Bound states of a waveguide junction with four leads

· · · · A · · ·
· · · B C · · ·
← D · E F · · ↑
· G H I J K L M
· · · N O · ↓ ·
· · ← P · · · ·

A to P are unit squares. Each arrow continues its row or column to infinity. With hard walls, bound the eigenvalues λₙ of −∇² below the continuum.

Bounds are rounded outwards (lower ones down, upper ones up). Gaps and binding energies come from the printed numbers.

The leads are 1 wide, so the continuum's edge is π² = 9.869604. Cutting off the leads and separating these pieces, with Neumann conditions on all sides that aren't entirely wall, can only lower any level that lies below the edge:

piece | size | hard on | levels/π²
A | 1×1 | left, right, top | too high: 1 + (1/2)² = 5/4
BCEF | 2×2 | left, right | (1/2)² + 0 = 1/4; (1/2)² + (1/2)² = 1/2; too high: 1 + 0 = 1
DG | 1×2 | bottom, top | 0 + (1/2)² = 1/4; too high: 0 + 1 = 1
H, K | 1×1 | bottom, top | too high: 0 + 1 = 1
IJ | 2×1 | no side | 0 + 0 = 0; (1/2)² + 0 = 1/4; too high: 0 + 1 = 1
L | 1×1 | top | 0 + (1/2)² = 1/4; too high: 1 + (1/2)² = 5/4
M, P | 1×1 | right, bottom | (1/2)² + (1/2)² = 1/2; too high: (1/2)² + (3/2)² = 5/2
NO | 2×1 | left, right | (1/2)² + 0 = 1/4; too high: 1 + 0 = 1

With nine values below 1, at most nine levels lie there. Hard walls around BCEFIJNO (2×4, with 5/16, 1/2 and 13/16) prove at least three.

Cut each lead off. A hard wall at the cut raises the levels. A Robin wall with the coefficient κ = √(t − ε), where t is that lead's threshold, can only lower any level that lies below the energy ε. With ε at the edge, finite elements (Lehmann–Goerisch from below, Ritz from above) bracket the count:

lead kept, in widths | Robin levels ≥ | hard levels ≤ | count | time
0 | 2.669, 4.520, 6.048, 6.970, 7.650, 8.042, 8.694, 9.786, 10.55 | 2.674, 4.540, 7.247, 7.955, 9.489, 10.23 | 5 to 8 | 0.9 s
1/2 | 2.671, 4.531, 7.123, 7.317, 7.955, 8.418, 9.099, 9.959 | 2.672, 4.533, 7.171, 7.830, 8.233, 8.869, 9.720, 10.93 | 7 | 1.2 s
3/2 | 2.671, 4.531, 7.148, 7.572, 8.005, 8.584, 9.265, 9.917 | 2.672, 4.533, 7.151, 7.602, 8.018, 8.631, 9.390, 10.44 | 7 | 1.4 s

Putting ε at each level gives the lower bounds below, and trial tails that decay at the rate κ give the upper ones. Binding is the edge minus the upper bound.

n | κ | lower | upper | binding/edge | gap/binding
1 | 2.682 | 2.67154 | 2.67157 | 72.9% | 0.00042%
2 | 2.31 | 4.53194 | 4.53196 | 54.1% | 0.00037%
3 | 1.649 | 7.14952 | 7.14959 | 27.6% | 0.0026%
4 | 1.51 | 7.58694 | 7.58715 | 23.1% | 0.0092%
5 | 1.362 | 8.01140 | 8.01166 | 18.8% | 0.014%
6 | 1.123 | 8.60607 | 8.60669 | 12.8% | 0.049%
7 | 0.7416 | 9.31897 | 9.31938 | 5.57% | 0.075%

So exactly seven levels lie below the edge. The maps give the trial probabilities in percent (uncertified), with the sign of ψ, or ± where both signs matter.

n = 1, with under 1% in the leads:
 ·  ·  · <1  ·  ·  ·
 ·  ·  3  3  ·  ·  ·
<1  · 16 16  ·  ·  ·
<1  1 24 24  1 <1 <1
 ·  ·  6  6  ·  ·  ·
 ·  · <1  ·  ·  ·  ·

n = 2, with under 1% in the leads:
  ·   ·   ·  +1   ·   ·   ·
  ·   · +14 +17   ·   ·   ·
 <1   · +15 +15   ·   ·   ·
 <1  <1  −9  −8  <1  <1  <1
  ·   · −11  −9   ·   ·   ·
  ·   ·  −1   ·   ·   ·   ·

n = 3, with 1% in the leads:
  ·   ·   ·  +1   ·   ·   ·
  ·   ·  +9 +15   ·   ·   ·
 <1   ·  ±6  ±7   ·   ·   ·
 <1  <1  ±7 −10  −1  −1  <1
  ·   · +25 +11   ·   ·   ·
  ·   ·  +6   ·   ·   ·   ·

n = 4, with 14% in the leads:
  ·   ·   ·  <1   ·   ·   ·
  ·   ·  <1  +1   ·   ·   ·
 <1   ·  −2  <1   ·   ·   ·
 <1  −1  −5  +5 +10 +45 +16
  ·   ·  <1  +1   ·   ·   ·
  ·   ·  <1   ·   ·   ·   ·

n = 5, with 5% in the leads:
  ·   ·   ·  <1   ·   ·   ·
  ·   ·  <1  +1   ·   ·   ·
 −3   ·  −5  +3   ·   ·   ·
 −5 −10 −22 +22  +3  −9  −5
  ·   ·  −2  +5   ·   ·   ·
  ·   ·  <1   ·   ·   ·   ·

n = 6, with 13% in the leads:
  ·   ·   ·  <1   ·   ·   ·
  ·   ·  <1  +1   ·   ·   ·
+36   ·  −2  <1   ·   ·   ·
+32  +6  −2  +4  +1  <1  <1
  ·   ·  −1  +1   ·   ·   ·
  ·   ·  −1   ·   ·   ·   ·

n = 7, with 25% in the leads:
  ·   ·   ·  −2   ·   ·   ·
  ·   ·  −3  −8   ·   ·   ·
 +1   ·  +3  +6   ·   ·   ·
 <1  −1  −6  ±2  <1  <1  <1
  ·   ·  +9  ±1   ·   ·   ·
  ·   · +33   ·   ·   ·   ·